The one-dimensional exponential model of [He–H–H]²⁺

Two electrons on a continuous line repel by w(r) = exp(−r/2), in atomic units. Fixed nuclei of charges 2, 1 and 1 at x = −3, 0 and 3 attract each with v(x) = −2 exp(−|x + 3|/2) − exp(−|x|/2) − exp(−|x − 3|/2). E is the lowest singlet, and E′ the second singlet. Nuclear repulsion is not included.

Bounds, including those on v, orbital energies and Onsager's cost, are rounded outwards (lower ones down, upper ones up). Gaps come from the printed numbers.

Cutting the line at ±10 with Neumann conditions can only lower E, and v ≥ −0.069 outside. With one or two electrons out there, their repulsion dropped and the rest bounded as below, the energy is at least −1.637 − 0.069 = −1.706 or −2 × 0.069 = −0.138. So a lower bound for |x| < 10 holds on the whole line, up to −1.706.

At the nuclei, v(−3) = −2 − exp(−1.5) − exp(−3) = −2.273, v(0) = −2 exp(−1.5) − 1 − exp(−1.5) = −1.669 and v(3) = −2 exp(−3) − exp(−1.5) − 1 = −1.323. Inside the cuts, orbitals 1 to 4 have energies of at least −1.637, −1.258, −0.945, −0.692. Dropping w gives E ≥ −2 × 1.637 = −3.274.

Onsager: w is positive definite, so the two electrons with countercharges 1, 0.6 and 0.1 at −3, 0 and 3 have energy ≥ 0, self-terms included. In place of their repulsion, v becomes −exp(−|x + 3|/2) − 0.4 exp(−|x|/2) − 0.9 exp(−|x − 3|/2), at a cost of ½(2 + 1² + 0.6² + 0.1²)w(0) + 0.66w(3) + 0.1w(6) ≤ 1.838. The new levels inside the cuts give E ≥ −2 × 0.777 − 1.838 = −3.392, worse than dropping w.

A preliminary trial state gives E ≤ −2.75. Bazley's inequality w ≥ P[P(w + c)⁻¹P]⁻¹P − c holds for any projection P and shift c > 0. If P keeps the orbital products with energy under the cutoff −2.75 + c, all others stay at or above −2.75, and a finite matrix gives the bound. For the orbitals (1,1) alone, ⟨w⟩ ≈ 0.619 would become 1/1.454 − 0.15 ≈ 0.538 at c = 0.15. The cutoff −2.6 keeps (1,1) and (1,2), where 1/(w + 0.15) ≈ [[1.454, 0.308], [0.308, 2.172]]. From unrounded entries and orbital energies, H becomes [[−2.714, −0.100], [−0.100, −2.570]], which gives −2.766. The best trial state's main configurations in the first eight orbitals have these uncertified weights.
orbitals | energy | in that matrix's lowest state | in the best trial state
(1,1) | −2 × 1.637 = −3.274 | 0.7923 | 0.6965
(1,2) | −1.637 − 1.258 = −2.895 | 0.2077 | 0.2203
(1,3) | −1.637 − 0.945 = −2.582 | left out | 0.0379
(2,2) | −2 × 1.258 = −2.516 | left out | 0.0343
(1,4) | −1.637 − 0.692 = −2.329 | left out | 0.0066
(2,3) | −1.258 − 0.945 = −2.203 | left out | 0.0027
(2,4) | −1.258 − 0.692 = −1.950 | left out | 0.0005
all others | – | under 0.0005 | 0.0012

Rayleigh–Ritz with walls at ±10 gives upper bounds, and gaps are relative to w's effect, 0.523.
c | cutoff | Neumann states | lower | upper | gap | time
0.15 | −2.6 | 2 | −2.766 | −2.696 | 13% | 20 ms
0.7 | −2.05 | 6 | −2.7524 | −2.7481 | 0.82% | 20 ms
1.5 | −1.25 | 21 | −2.7513 | −2.7501 | 0.23% | 20 ms
3 | 0.25 | 67 | −2.75092 | −2.75060 | 0.061% | 30 ms
10 | 7.25 | 303 | −2.750798 | −2.750772 | 0.0050% | 80 ms
30 | 27.25 | 960 | −2.7507895 | −2.7507853 | 0.00080% | 1.0 s
At the fixed cutoff 7.25, c = 0.5 gives −2.750990, c = 5 gives −2.750819, c = 10 gives −2.750798 and c = 11 gives only the omitted states' 7.25 − 11 = −3.75. Altogether −2.7507895 ≤ E ≤ −2.7507853.

The same method encloses the other state.
state | bound without w (inside the cuts) | main orbitals and weight | lower | upper | minus E
second singlet | −2.895 | (1,2), 40% | −2.5468193 | −2.5468145 | [0.2039660, 0.2039750]

Moving the three nuclei gives:
spacings | nuclear repulsion | that plus E | E′ − E
2, 2 | 3w(2) + 2w(4) = 1.3743 | [−1.95442, −1.95440] | [0.38753, 0.38757]
2.5, 2.5 | 3w(2.5) + 2w(5) = 1.0237 | [−1.97885, −1.97883] | [0.27878, 0.27881]
3, 3 | 3w(3) + 2w(6) = 0.76896462 | [−1.9818249, −1.9818206] | [0.2039660, 0.2039750]
3.5, 3.5 | 3w(3.5) + 2w(7) = 0.5817 | [−1.97561, −1.97559] | [0.15181, 0.15185]
4.5, 4.5 | 3w(4.5) + 2w(9) = 0.3384 | [−1.95519, −1.95515] | [0.08358, 0.08366]
So along this path the total has a local minimum between (2.5, 2.5) and (3.5, 3.5).